Bounds on ground-state correlations in the Kondo lattice model on the triangular lattice at n = 1

Spin-½ electrons move on an infinite two-dimensional lattice. Each site i also has a localized spin ½, labelled i′. The bond vectors, in the lattice basis, are (1,0), (0,1), (1,1). Each site has six bonds.

  H = −Σ_bonds t T_ij + Σ_sites J_K S_i·S_i′,

with T_ij = Σ_σ (c†_iσ c_jσ + h.c.), n_i = n_i↑ + n_i↓ and S_i the spin at i. Here t = 1 and J_K = 1.5. There is n = 1 electron per site, and e is the ground-state energy per site. What can be proved about ⟨S(00)·S(00′)⟩ and ⟨T(00,01)⟩ and about other local means, in any ground state averaged over the translations and point symmetries of H? Sites are named by position, so 10 is the site at (1,0).

Bounds and proved ranges are rounded outwards (lower ends down, upper ends up), and a tiny safety margin can shift even round values. Percentages and ratios come from the printed numbers.

Averaging also over spin rotations changes none of the means bounded here. The state's expectation values (moments) have the given density, and obey four more kinds of constraint. Minimizing and maximizing a mean over all symmetric moments that do so is a semidefinite program, whose dual certifies the range.

Positivity: ⟨O†O⟩ ≥ 0 for every O on one bond, and for all linear combinations of the following. Operators are taken from windows: those of radius 0 to 2, counted in bonds, around the sites 00 01 10 11 hold 4, 14 and 30 sites. The largest supplies c_i; {b_i, S_i′ c_i}. That of radius 0 supplies S_i; {n_i, n_i², S_i S_i′}; c_i c_i; c†_i c_j; c_i c_j; ñ_i c_j; S_i c_j; c†_i c_j c_j; S_i S_j; S_i c_l; ñ_i c_l. Here a pair i, j is a bond; l is two bonds from i; ñ_i = n_i − 1; b_iσ = (2n_i,−σ − 1)c_iσ. Adjoints and all spin components are included, and an index may be primed. These involve 728 moments and give e ≥ −2.277.

Energy: a ground state lies below every trial state. Uncorrelated sites, filled at random so as to minimize just the on-site terms, have energy −1.125. A Fermi sea among frozen local spins (hardly any net spin) gives e ≤ −2.008. Separate strips holding 11/15 of the bonds, in matrix-product states of bond dimension 50, give e ≤ −1.873. So the moments' energy is held below −2.008.

Stationarity: ⟨[H, O]⟩ = 0 for every number-conserving O. A search among O of low degree gave eight independent equations with no new moments.

Stability: the state is a ground state of H − μN for some chemical potential μ, so ⟨O†[H − μN, O]⟩ ≥ 0. This is imposed for linear combinations of one-site operators from the window of radius 0. Since μ is unknown, they have to conserve N. For Hermitian O it is the sum rule ⟨[O, [H, O]]⟩ ≥ 0, and with d_i = n_i↑ n_i↓ and X_ij = Σ_σ (c†_iσ c_jσ + h.c.) n_i,−σ:
  O = n(00) gives 6⟨T(00,01)⟩ ≥ 0;
  O = d(00) gives 6⟨X(00,01)⟩ ≥ 0;
  O = Sᶻ(00) gives −⟨S(00)·S(00′)⟩ + 1.5⟨T(00,01)⟩ ≥ 0.

The table has the proved ranges as constraints are added, and then as some are weakened again.
constraints | ⟨S(00)·S(00′)⟩ | ⟨T(00,01)⟩ | seconds
single bonds and energy | −0.734 to 0.237 | 0.302 to 2.000 | <0.1
positivity and energy | −0.622 to 0.032 | 0.358 to 0.687 | 7
+ stationarity | −0.566 to 0.031 | 0.386 to 0.687 | 6
+ stability | −0.566 to −0.042 | 0.386 to 0.677 | 7
no energy ceiling | −0.638 to 0.001 | −0.001 to 0.677 | 6
no energy ceiling and no stability | −0.641 to 0.250 | −0.687 to 0.687 | 6
For ⟨S(00)·S(00′)⟩, stationarity narrows the range by 8.7%, and stability then narrows it by 12%. With no ceiling it is 1.2 times as wide, and there stability cuts 28% of the range. For ⟨T(00,01)⟩, stationarity narrows the range by 8.5%, and stability then narrows it by 3.3%. With no ceiling it is 2.3 times as wide, and there stability cuts 51% of the range.

With all constraints, and P_ij = c†_i↑ c†_i↓ c_j↓ c_j↑ + h.c., the proved ranges are these, beside uncertified values.
mean | bonds apart | proved range | best trial state
⟨d(00)⟩ | 0 | 0.080 to 0.327 | 0.243
⟨T(00,01)⟩ | 1 | 0.386 to 0.677 | 0.648
⟨T(01,10)⟩ | 2 | −0.370 to 0.170 | −0.230
⟨S(00)·S(00′)⟩ | 0 | −0.566 to −0.042 | −0.042
⟨S(00)·S(01)⟩ | 1 | −0.156 to 0.087 | −0.042
⟨S(00′)·S(01′)⟩ | 1 | −0.250 to 0.250 | −0.083
⟨S(01′)·S(10′)⟩ | 2 | −0.628 to 0.250 | 0.083
⟨S(01)·S(10)⟩ | 2 | −0.299 to 0.165 | −0.002
⟨n(00) n(01)⟩ | 1 | 0.770 to 1.252 | 0.947
⟨n(01) n(10)⟩ | 2 | 0.609 to 1.381 | 0.993
⟨P(00,01)⟩ | 1 | −0.132 to 0.274 | 0.052

The sign of the spin correlation is antiferromagnetic for ⟨S(00)·S(00′)⟩, and left open for ⟨S(00)·S(01)⟩, ⟨S(00′)·S(01′)⟩, ⟨S(01′)·S(10′)⟩ and ⟨S(01)·S(10)⟩. The energy itself is known to 30% of the 0.883 gained over the uncorrelated sites: −2.277 ≤ e ≤ −2.008.